Density-matrix bounds for the 1-chloroallyl radical (H₂CCHCHCl) as it twists about C1–C2, (5e, 5o)

The model geometry is planar Cs, with these bond lengths in Å: C1–C2 1.38; C2–C3 1.39; C3–Cl 1.71; C1–H1 1.09; C1–H2 1.09; C2–H3 1.09; C3–H4 1.09. Angles: C3–C2–C1 124°, Cl–C3–C2 122°, H3–C2–C1 119°, H1–C1–C2 121°, H2–C1–C2 121°, H4–C3–C2 123°. Dihedrals: Cl–C3–C2–C1 180°, C3–C2–C1–H1 180°. From there the two halves turn rigidly about C1–C2, until the dihedral H1–C1–C2–C3 is θ = 180°, 160°, 140°, 125°, 110°, 100° and 90°. At each point H is the Coulomb Hamiltonian of 5 electrons in the 5 natural orbitals of a doublet CASSCF/6-31G solution, with 17 inner orbitals kept full. This finite model is defined by its integrals in double precision, and its lower bounds say nothing about the continuum.

Orbitals at 180° (main atomic weights):
1: σ(C1–C2); C1 2p 38%, C2 2p 37%
2: π(C–C); C2 2p 49%, C1 2p 30%
3: mixed π; C3 2p 56%, C1 2p 40%
4: π*(C–C); C2 2p 50%, C1 2p 30%
5: σ*(C1–C2); C1 2p 28%, C2 2p 26%, C1 2s 22%

E(θ) is H's lowest doublet eigenvalue, in millihartree (mEh) from −575.274 hartree. The correlation energy will mean its depth below Φ, the high-spin determinant of these orbitals with most weight in that state. How do the lower bounds hold up along this path, and what do they prove about its shape?

Energy bounds are rounded outwards (lower ones down, upper ones up). The gaps and percentages that follow come from the printed numbers.

⟨H⟩ is linear in the one- and two-electron density matrices (the moments), so its minimum under conditions that every state obeys is a lower bound, here certified in interval arithmetic. The minimizing moments are called the optimum. With annihilators a, occupations n = a†a and their total N, ⟨B†B⟩ ≥ 0 for any linear combination B of monomials aa (D), a†a† (Q) or a†a (G). For aaa (T1) or a†aa (T2), the three-electron terms cancel in ⟨B†B + BB†⟩ ≥ 0. With S_z = S = 1/2, the sum rules are ⟨X(N↑ − 3)⟩ = ⟨X(N↓ − 2)⟩ = ⟨XS₊⟩ = 0 for X = 1 or a†a.

Full CI gives the trial state Ψ, which is numerically exact, so the gaps below are the lower bounds' own slack.
θ | natural occupations | weight of Φ | correlation energy | E ≤
180° | 1.98 1.90 1.00 0.10 0.02 | 0.92 | 68.4 | −68.782
160° | 1.98 1.90 1.00 0.10 0.02 | 0.91 | 68.9 | −63.318
140° | 1.98 1.89 1.00 0.11 0.02 | 0.91 | 67.2 | −49.273
125° | 1.99 1.89 1.00 0.11 0.01 | 0.92 | 58.5 | −38.027
110° | 1.99 1.89 1.00 0.11 0.01 | 0.93 | 51.0 | −31.114
100° | 1.99 1.89 1.00 0.11 0.01 | 0.94 | 49.8 | −29.135
90° | 1.99 1.89 1.00 0.11 0.01 | 0.94 | 49.5 | −28.560

Lower bounds, with each gap as a share of the correlation energy:
θ | DQ | DQG | DQG+T1 | DQG+T1+T2
180° | −166.5 (143%) | −71.12 (3.4%) | −69.152 (0.54%) | −68.845 (0.092%)
160° | −158.0 (137%) | −65.71 (3.5%) | −63.666 (0.51%) | −63.379 (0.089%)
140° | −132.2 (123%) | −51.77 (3.7%) | −49.545 (0.40%) | −49.319 (0.068%)
125° | −102.9 (111%) | −40.42 (4.1%) | −38.214 (0.32%) | −38.052 (0.043%)
110° | −73.9 (84%) | −33.13 (4.0%) | −31.230 (0.23%) | −31.125 (0.022%)
100° | −61.9 (66%) | −30.908 (3.6%) | −29.228 (0.19%) | −29.141 (0.012%)
90° | −58.4 (60%) | −30.203 (3.3%) | −28.640 (0.16%) | −28.564 (0.0081%)
mean seconds | 0.2 | 0.4 | 0.7 | 3.3

Next is the DQG optimum, uncertified. An eigenvalue is the least value of a condition's mean square over B with coefficients of norm 1 (– if above −10⁻⁵).
θ | DQG gap | largest difference from Ψ's occupations | T1 eigenvalue | T2 eigenvalue | gap closed by T1
180° | 2.338 | 0.0052 | −0.0026 | −0.0041 | 84%
160° | 2.392 | 0.0052 | −0.0027 | −0.0044 | 85%
140° | 2.497 | 0.0049 | −0.0030 | −0.0048 | 89%
125° | 2.393 | 0.0045 | −0.0026 | −0.0040 | 92%
110° | 2.016 | 0.0034 | −0.0022 | −0.0031 | 94%
100° | 1.773 | 0.0022 | −0.0020 | −0.0031 | 95%
90° | 1.643 | 0.0018 | −0.0020 | −0.0032 | 95%

At 180°, Ψ has the leading weights |22100⟩ 0.918, |21110⟩ 0.050, |20120⟩ 0.018 (digits are occupations of that point's natural orbitals, in order). The DQG optimum violates T1, for example on orbitals 1 [σ(C1–C2)], 2 [π(C–C)] and 5 [σ*(C1–C2)]. Take B₁ = a₅↑a₂↓a₁↓ and B₂ = a₅↓a₂↑a₁↓ (braces are anticommutators).
rounded mean of | Ψ | DQG
{B₁†, B₁} = n₁↓n₂↓n₅↑ + (1−n₁↓)(1−n₂↓)(1−n₅↑) = 1 − n₁↓ − n₂↓ − n₅↑ + n₁↓n₂↓ + n₁↓n₅↑ + n₂↓n₅↑ | 0.0019 | 0.0012
{B₂†, B₂} = n₁↓n₂↑n₅↓ + (1−n₁↓)(1−n₂↑)(1−n₅↓) | 0.0009 | 0.0001
{B₁†, B₂} = [n₁↓ + (1−n₁↓)]a†₂↓a†₅↑a₅↓a₂↑ = a†₂↓a†₅↑a₅↓a₂↑ | 0.0011 | 0.0016
In the last column the cross term's size exceeds the Cauchy–Schwarz limit √(0.0012×0.0001) = 0.0003. For B = B₁ − B₂, ⟨B†B + BB†⟩ = 0.0012 + 0.0001 − 2×0.0016 = −0.0019, against 0.0006 in Ψ. Alone, this 2×2 block gives E ≥ −71.07, closing 2.1% of the gap.

That optimum also violates T2, for example on orbitals 1 [σ(C1–C2)], 4 [π*(C–C)] and 5 [σ*(C1–C2)]. Take B₁ = a†₄↑a₅↓a₁↑ and B₂ = a†₄↓a₅↓a₁↓.
rounded mean of | Ψ | DQG
{B₁†, B₁} = n₁↑(1−n₄↑)n₅↓ + (1−n₁↑)n₄↑(1−n₅↓) = n₄↑ − n₁↑n₄↑ + n₁↑n₅↓ − n₄↑n₅↓ | 0.0022 | 0.0011
{B₂†, B₂} = n₁↓(1−n₄↓)n₅↓ + (1−n₁↓)n₄↓(1−n₅↓) | 0.0011 | 0.0004
{B₁†, B₂} = −[n₅↓ + (1−n₅↓)]a†₁↑a†₄↓a₄↑a₁↓ = −a†₁↑a†₄↓a₄↑a₁↓ | −0.0011 | −0.0018
In the last column the cross term's size exceeds the Cauchy–Schwarz limit √(0.0011×0.0004) = 0.0007. For B = B₁ + B₂, ⟨B†B + BB†⟩ = 0.0011 + 0.0004 − 2×0.0018 = −0.0021, against 0.0011 in Ψ. Alone, this 2×2 block gives E ≥ −71.08, closing 1.7% of the gap.

At 140°, where the DQG gap is largest in mEh, Ψ has the leading weights |22100⟩ 0.908, |21110⟩ 0.056, |20120⟩ 0.023. The DQG optimum violates T2, for example on orbitals 1 [σ(C1–C2)], 3 [nonbonding] and 5 [σ*(C1–C2)]. Take B₁ = a†₃↓a₅↑a₃↑ and B₂ = a†₅↓a₅↑a₁↑.
rounded mean of | Ψ | DQG
{B₁†, B₁} = n₃↑(1−n₃↓)n₅↑ + (1−n₃↑)n₃↓(1−n₅↑) = n₃↓ − n₃↑n₃↓ + n₃↑n₅↑ − n₃↓n₅↑ | 0.0438 | 0.0443
{B₂†, B₂} = n₁↑n₅↑(1−n₅↓) + (1−n₁↑)(1−n₅↑)n₅↓ | 0.0015 | 0.0002
{B₁†, B₂} = −[n₅↑ + (1−n₅↑)]a†₃↑a†₅↓a₃↓a₁↑ = −a†₃↑a†₅↓a₃↓a₁↑ | −0.0058 | −0.0072
In the last column the cross term's size exceeds the Cauchy–Schwarz limit √(0.0443×0.0002) = 0.0030. For B = B₁ + 4B₂, ⟨B†B + BB†⟩ = 0.0443 + 16×0.0002 − 8×0.0072 = −0.0101, against 0.0214 in Ψ. Alone, this 2×2 block gives E ≥ −51.69, closing 3.2% of the gap.

That optimum also violates T1, for example on orbitals 1 [σ(C1–C2)], 2 [π(C–C)], 4 [π*(C–C)] and 5 [σ*(C1–C2)]. Take B₁ = a₄↓a₁↓a₁↑ and B₂ = a₅↓a₂↑a₁↓.
rounded mean of | Ψ | DQG
{B₁†, B₁} = n₁↑n₁↓n₄↓ + (1−n₁↑)(1−n₁↓)(1−n₄↓) = 1 − n₁↑ − n₁↓ − n₄↓ + n₁↑n₁↓ + n₁↑n₄↓ + n₁↓n₄↓ | 0.0374 | 0.0387
{B₂†, B₂} = n₁↓n₂↑n₅↓ + (1−n₁↓)(1−n₂↑)(1−n₅↓) | 0.0008 | 0.0000
{B₁†, B₂} = −[n₁↓ + (1−n₁↓)]a†₁↑a†₄↓a₅↓a₂↑ = −a†₁↑a†₄↓a₅↓a₂↑ | 0.0043 | 0.0054
In the last column B₂ has a mean square of about zero, which by Cauchy–Schwarz leaves no room for such a cross term. For B = B₁ − 5B₂, ⟨B†B + BB†⟩ = 0.0387 + 25×0.0000 − 10×0.0054 = −0.0153, against 0.0144 in Ψ. Alone, this 2×2 block gives E ≥ −51.74, closing 1.2% of the gap.

At 90°, Ψ has the leading weights |22100⟩ 0.937, |20120⟩ 0.055, |02102⟩ 0.0045. The DQG optimum violates T1, for example on orbitals 1 [σ(C1–C2)], 2 [π(C2–C3)] and 4 [π*(C2–C3)]. Take B₁ = a₄↓a₁↓a₁↑ and B₂ = a₄↓a₂↓a₂↑.
rounded mean of | Ψ | DQG
{B₁†, B₁} = n₁↑n₁↓n₄↓ + (1−n₁↑)(1−n₁↓)(1−n₄↓) = 1 − n₁↑ − n₁↓ − n₄↓ + n₁↑n₁↓ + n₁↑n₄↓ + n₁↓n₄↓ | 0.0591 | 0.0589
{B₂†, B₂} = n₂↑n₂↓n₄↓ + (1−n₂↑)(1−n₂↓)(1−n₄↓) | 0.0001 | −0.0002
{B₁†, B₂} = [n₄↓ + (1−n₄↓)]a†₁↑a†₁↓a₂↓a₂↑ = a†₁↑a†₁↓a₂↓a₂↑ | 0.0028 | 0.0055
The last column's −0.0002 for B₂ is already impossible, and the cross term makes it worse. For B = B₁ − 7B₂, ⟨B†B + BB†⟩ = 0.0589 − 49×0.0002 − 14×0.0055 = −0.0279, against 0.0248 in Ψ. Alone, this 2×2 block, the better of two tried, gives E ≥ −30.125, closing 4.7% of the gap.

One point's lower bound and another's upper bound enclose E(90°) − E(180°), which the trial energies put at 40.222.
conditions | at least | at most | width over that
DQG | −30.203 − (−68.782) = 38.579 | −28.560 − (−71.12) = 42.56 | 9.9%
DQG+T1 | −28.640 − (−68.782) = 40.142 | −28.560 − (−69.152) = 40.592 | 1.1%
DQG+T1+T2 | −28.564 − (−68.782) = 40.218 | −28.560 − (−68.845) = 40.285 | 0.17%
DQG proves that 180° is the lowest of these points in this orbital space, whereas DQ cannot rule out 160°, 140°, 125° or 110°.